A quantum dot of 23 unit cubes in two layers

Layer 1:
A B C · ·
D E F G H
I J K L M

Layer 2:
N O P · ·
Q R S T ·
U V W · ·

Layers are stacked along z, with x to the right and y up the page. Bound the lowest eigenvalue λ of the continuum −∇² in the union of A to W, with ψ = 0 on its surface. How much does λ rise when one cube is removed?

Bounds, including those on each rise, are rounded outwards (lower ones down, upper ones up). Gaps and rises come from the printed bounds.

Enlarging the dot lowers λ, so the enclosing 5×3×2 box gives λ ≥ π²(1/25 + 1/9 + 1/4) ≥ 3.958. The ball of the same volume 23, with a radius just under 1.7642, lies lower too (Faber–Krahn), so λ ≥ π²/1.7642² ≥ 3.171. Along a wall-to-wall chord of length ℓ, the kinetic energy is at least π²/ℓ² per unit probability. Summed over the axis-parallel chords through a point, 1/ℓ² is 1/25 + 1/9 + 1/4 = 361/900 in D, E, F, I, J and K; 1/16 + 1/9 + 1/4 = 61/144 in Q, R and S; 1/9 + 1/9 + 1/4 = 17/36 in A, B, C, N, O, P, U, V and W; 1/25 + 1/4 + 1/4 = 27/50 in G; 1/25 + 1/4 + 1 = 129/100 in H, L and M; 1/16 + 1/4 + 1 = 21/16 in T. So λ ≥ 361π²/900 ≥ 3.958.

A plane section, which costs at least its own lowest level (certified separately), can replace two of the chords. Each cube then pays for its section and for the chord normal to it.

normal | sections and their lower bounds | a cheapest cube | λ ≥
x | ADINQU, BEJORV, CFKPSW 3.56; GLT 9.58; HM 12.33 | D: 3.56 + π²/25 | 3.95
y | DEFGHQRST 3.05; IJKLMUVW 3.49; ABCNOP 3.56 | D: 3.05 + π²/9 | 4.14
z | ABCDEFGHIJKLM 1.90; NOPQRSTUVW 2.10 | A: 1.90 + π²/4 | 4.36

The inscribed 3×3×2 box ABCDEFIJKNOPQRSUVW gives λ ≤ 17π²/36 ≤ 4.661. A better trial state mixes the normalized ground states of three boxes, each extended by zero: u₁ on ABCDEFIJKNOPQRSUVW (3×3×2, level 4.661), u₂ on DEFGHIJKLM (5×2×1, level 12.74) and u₃ on DEFGQRST (4×1×2, level 12.96). Where they overlap, (∫uᵢuⱼ, ∫∇uᵢ·∇uⱼ) is (0.356, 1.42) for u₁u₂; (0.638, 2.67) for u₁u₃; (0.334, 1.79) for u₂u₃. These are rounded to the safe side, and ψ = 50u₁ + u₂ + 2u₃ has ∫ψ² ≥ 2669.536 and ∫|∇ψ|² ≤ 12400.24, so λ ≤ 4.646.

Hersch's method gives each shared face its own number p, and adds p∫ψ² over that face to the energy on one side and −p∫ψ² on the other, which changes nothing in total. Each cube then separates into intervals with these Robin coefficients at their ends (∞ at walls), and λ is at least the lowest cube's level. The table gives each interval's two coefficients and its ground state, with rounded constants and coordinates measured within the cube, and adds up the exact levels, each rounded down.

cube | x ends: ground state | y | z | level ≥
A | (∞, −0.66): sin(0.976x) | (−0.61, ∞): sin(1.04(1−y)) | (∞, 0): sin(πz/2) | 0.953 + 1.082 + 2.467 = 4.502
B | (0.66, 0.35): cos(0.956x − 0.60) | (−0.6, ∞): sin(1.05(1−y)) | (∞, 0): sin(πz/2) | 0.913 + 1.108 + 2.467 = 4.488
C | (−0.35, ∞): sin(1.31(1−x)) | (−0.89, ∞): sin(0.568(1−y)) | (∞, 0): sin(πz/2) | 1.715 + 0.322 + 2.467 = 4.504
D | (∞, −0.67): sin(0.963x) | (0.6, 0.61): cos(1.05y − 0.52) | (∞, 0): sin(πz/2) | 0.927 + 1.097 + 2.467 = 4.491
E | (0.67, 0.37): cos(0.969x − 0.60) | (0.59, 0.6): cos(1.04y − 0.52) | (∞, 0): sin(πz/2) | 0.939 + 1.080 + 2.467 = 4.486
F | (−0.37, 1.97): sin(0.749(1−x) + 0.36) | (0.64, 0.89): cos(1.16y − 0.50) | (∞, 0.06): sin(1.61z) | 0.560 + 1.343 + 2.585 = 4.488
G | (−1.97, 3.07): sinh(1.95(1−x) + 0.75) | (1.42, ∞): sin(2.15(1−y)) | (∞, 0.69): sin(1.92z) | −3.812 + 4.638 + 3.672 = 4.498
H | (−3.07, ∞): sinh(3.06(1−x)) | (0.89, ∞): sin(1.99(1−y)) | (∞, ∞): sin(πz) | −9.342 + 3.964 + 9.869 = 4.491
I | (∞, −0.68): sin(0.949x) | (∞, −0.6): sin(1.05y) | (∞, 0.01): sin(1.58z) | 0.900 + 1.108 + 2.487 = 4.495
J | (0.68, 0.35): cos(0.963x − 0.61) | (∞, −0.59): sin(1.06y) | (∞, −0.02): sin(1.56z) | 0.927 + 1.133 + 2.427 = 4.487
K | (−0.35, 2): sin(0.777(1−x) + 0.37) | (∞, −0.64): sin(1.00y) | (∞, 0.22): sin(1.70z) | 0.603 + 1.005 + 2.888 = 4.496
L | (−2, 2.42): sinh(1.99(1−x) + 1.2) | (∞, −1.42): sinh(1.17y) | (∞, ∞): sin(πz) | −3.972 − 1.371 + 9.869 = 4.526
M | (−2.42, ∞): sinh(2.38(1−x)) | (∞, −0.89): sin(0.568y) | (∞, ∞): sin(πz) | −5.659 + 0.322 + 9.869 = 4.532
N | (∞, −0.66): sin(0.976x) | (−0.61, ∞): sin(1.04(1−y)) | (0, ∞): cos(πz/2) | 0.953 + 1.082 + 2.467 = 4.502
O | (0.66, 0.35): cos(0.956x − 0.60) | (−0.6, ∞): sin(1.05(1−y)) | (0, ∞): cos(πz/2) | 0.913 + 1.108 + 2.467 = 4.488
P | (−0.35, ∞): sin(1.31(1−x)) | (−0.89, ∞): sin(0.568(1−y)) | (0, ∞): cos(πz/2) | 1.715 + 0.322 + 2.467 = 4.504
Q | (∞, −0.67): sin(0.963x) | (0.6, 0.61): cos(1.05y − 0.52) | (0, ∞): cos(πz/2) | 0.927 + 1.097 + 2.467 = 4.491
R | (0.67, 0.38): cos(0.974x − 0.60) | (0.58, 0.6): cos(1.04y − 0.51) | (0, ∞): cos(πz/2) | 0.949 + 1.072 + 2.467 = 4.488
S | (−0.38, 2.53): sin(0.824(1−x) + 0.31) | (0.79, 0.89): cos(1.21y − 0.58) | (−0.06, ∞): sin(1.53(1−z)) | 0.678 + 1.467 + 2.345 = 4.490
T | (−2.53, ∞): sinh(2.50(1−x)) | (∞, ∞): sin(πy) | (−0.69, ∞): sin(0.935(1−z)) | −6.230 + 9.869 + 0.874 = 4.513
U | (∞, −0.66): sin(0.976x) | (∞, −0.6): sin(1.05y) | (−0.01, ∞): sin(1.56(1−z)) | 0.953 + 1.108 + 2.447 = 4.508
V | (0.66, 0.27): cos(0.913x − 0.63) | (∞, −0.58): sin(1.08y) | (0.02, ∞): sin(1.58(1−z)) | 0.834 + 1.159 + 2.507 = 4.500
W | (−0.27, ∞): sin(1.38(1−x)) | (∞, −0.79): sin(0.777y) | (−0.22, ∞): sin(1.42(1−z)) | 1.896 + 0.604 + 2.007 = 4.507

Hence λ ≥ 4.486, set by E, which beats the planes' 4.36. Subdividing tightens this. Each row below uses the optimal p on its grid for the lower bound, and Rayleigh–Ritz with piecewise triquadratic functions for the upper one. Graded parts grow as 1:3:5 from both ends.

parts per side | numbers p | functions | lower | upper | gap/upper | time
1 | 41 | 91 | 4.492 | 4.581 | 1.9% | 20 ms
2 equal | 440 | 1063 | 4.509 | 4.553 | 0.97% | 90 ms
4 equal | 3968 | 10063 | 4.526 | 4.547 | 0.46% | 1.5 s
4 graded | 3968 | 10063 | 4.532 | 4.546 | 0.31% | 1.1 s
6 graded | 13896 | 35831 | 4.5379 | 4.5448 | 0.15% | 19 s

Removing a cube can only raise λ. The same method encloses the new level, here for seven of the cubes, favouring the well-occupied ones, beside the (uncertified) probability that each held before. Rises are measured from [4.5379, 4.5448].

removed | probability | lower | upper | rise
E | 18% | 7.84 | 8.15 | 72% to 80%
F | 8.2% | 5.602 | 5.647 | 23% to 25%
K | 2.6% | 5.005 | 5.040 | 10% to 12%
O | 5.5% | 5.410 | 5.474 | 19% to 21%
R | 17% | 7.77 | 8.05 | 70% to 78%
S | 7.8% | 5.599 | 5.645 | 23% to 25%
V | 5.6% | 5.448 | 5.513 | 19% to 22%